A parabolic quantum dot with Dresselhaus coupling in a magnetic field

An electron in the continuum plane has H = ½π² + 1.125r² + 0.75(σ_xπ_x − σ_yπ_y) + σ_z, with π = p + 2(−y, x) for a field B = 4, Pauli matrices σ and ħ = m = e = 1. Enclose E, the lowest level with J = L_z − σ_z/2 = 3/2.

Bounds, including intermediate ones, are rounded outwards (lower ones down, upper ones up). Relative gaps and percentages come from the printed numbers.

The Fock–Darwin frequencies are Ω = √(2.25 + 4) = 2.5 and Ω ± B/2 = 4.5 and 0.5. With n₊ and n₋ circular quanta, L_z = n₊ − n₋ and the energy is 2.5 + 4.5n₊ + ½n₋ + σ_z. The coupling raises n₊ while turning ↓ to ↑, with the squared element (0.75·4.5)²(n₊ + 1)/2.5 = 4.55625(n₊ + 1), and raises n₋ while turning ↑ to ↓, with 0.05625(n₋ + 1). The sector is a chain with energies aᵢ and bonds bᵢ from i to i + 1:
i | n₊, n₋, spin | aᵢ | bᵢ²
0 | 1, 0, ↓ | 6 | 9.1125
1 | 2, 0, ↑ | 12.5 | 0.05625
2 | 2, 1, ↓ | 11 | 13.66875
3 | 3, 1, ↑ | 17.5 | 0.1125
4 | 3, 2, ↓ | 16 | 18.225
5 | 4, 2, ↑ | 22.5 | 0.16875
6 | 4, 3, ↓ | 21 | 729/32

Read as a gauge field, the coupling costs 0.5625, and the diamagnetic inequality gives H ≥ 1.5 − 0.5625 − 1 = −0.0625. Completing a square on each mode instead leaves 2.5 − 1 − 1.0125 for ↓ and 2.5 + 1 − 0.1125 for ↑, so H ≥ 0.4875.

Cutting the chain gives upper bounds. For lower bounds, Cauchy–Schwarz trades each bond b of the tail for shifts −w and −b²/w of its two sites. If the tail then stays above ε, there are at most as many levels below ε as negative pivots dᵢ = aᵢ − ε − bᵢ²/dᵢ₊₁.

Keep 3 sites, with w alternating between 1.1 and 0.012 from b₂ on. Site 3 becomes 17.5 − 0.012 − 13.66875/1.1 ≥ 5.06186, and site 4 becomes 16 − 1.1 − 0.1125/0.012 ≥ 5.52500. Every two sites these rise by 0.86 and 0.31. At ε = 4.81286:
  d₂ = 6.18714 − 1.1 ≈ 5.0871
  d₁ = 7.68714 − 0.05625/5.0871 ≈ 7.676083
  d₀ = 1.18714 − 9.1125/7.676083 ≈ 0.000011
With no negative pivots, E ≥ 4.81286. The plain cut at ε = 4.81314 has
  d₂ = 6.18686
  d₁ = 7.68686 − 0.05625/6.18686 ≈ 7.6777682
  d₀ = 1.18686 − 9.1125/7.6777682 ≈ −0.0000083
With one negative pivot, E ≤ 4.81314.

Keep 5 sites, with w alternating between 1.1 and 0.012 from b₄ on. Site 5 becomes 22.5 − 0.012 − 18.225/1.1 ≥ 5.919818181, and site 6 becomes 21 − 1.1 − 0.16875/0.012 ≥ 5.837500000. Every two sites these rise by 0.86 and 0.31. At ε = 4.812875850:
  d₄ = 11.18712415 − 1.1 ≈ 10.0871
  d₃ = 12.68712415 − 0.1125/10.0871 ≈ 12.6759713
  d₂ = 6.18712415 − 13.66875/12.6759713 ≈ 5.10880442
  d₁ = 7.68712415 − 0.05625/5.10880442 ≈ 7.6761137461
  d₀ = 1.18712415 − 9.1125/7.6761137461 ≈ 0.00000000080
With no negative pivots, E ≥ 4.812875850. The plain cut at ε = 4.812875878 has
  d₄ = 11.187124122
  d₃ = 12.687124122 − 0.1125/11.1871 ≈ 12.6770679
  d₂ = 6.187124122 − 13.66875/12.6770679 ≈ 5.10889767
  d₁ = 7.687124122 − 0.05625/5.10889767 ≈ 7.6761139191
  d₀ = 1.187124122 − 9.1125/7.6761139191 ≈ −0.00000000045
With one negative pivot, E ≤ 4.812875878.

In exact arithmetic, with gaps relative to the oscillator energy 2.5:
sites | first w | lower | upper | relative gap | seconds
1 | 1.2 | 4.7 | 6.1 | 0.56 | 0.03
2 | 0.012 | 4.8127 | 4.8144 | 6.8e-4 | 0.04
3 | 1.1 | 4.81286 | 4.81314 | 1.1e-4 | 0.04
4 | 0.012 | 4.81287582 | 4.81287613 | 1.2e-7 | 0.04
5 | 1.1 | 4.812875850 | 4.812875878 | 1.1e-8 | 0.04

The eigenstate's weights on sites 0 to 4 are about 0.8657, 0.1339, 2.9e-4, 2.5e-5 and 2.7e-8 (uncertified). They give ⟨σ_z⟩ ≈ −0.732. Second-order perturbation theory from site 0 gives 6 − 9.1125/6.5 ≈ 4.598, which is below the best lower bound by 8.6% of 2.5.

The lowest level at six values of J:
J | without the coupling | lower | upper
3/2 | 6 | 4.81287 | 4.81288
1/2 | 1.5 | 0.86077 | 0.86078
−1/2 | 2 | 1.33597 | 1.33598
−3/2 | 2.5 | 1.81171 | 1.81172
−5/2 | 3 | 2.28796 | 2.28797
−7/2 | 3.5 | 2.76467 | 2.76468
Of these, J = 1/2 is the lowest.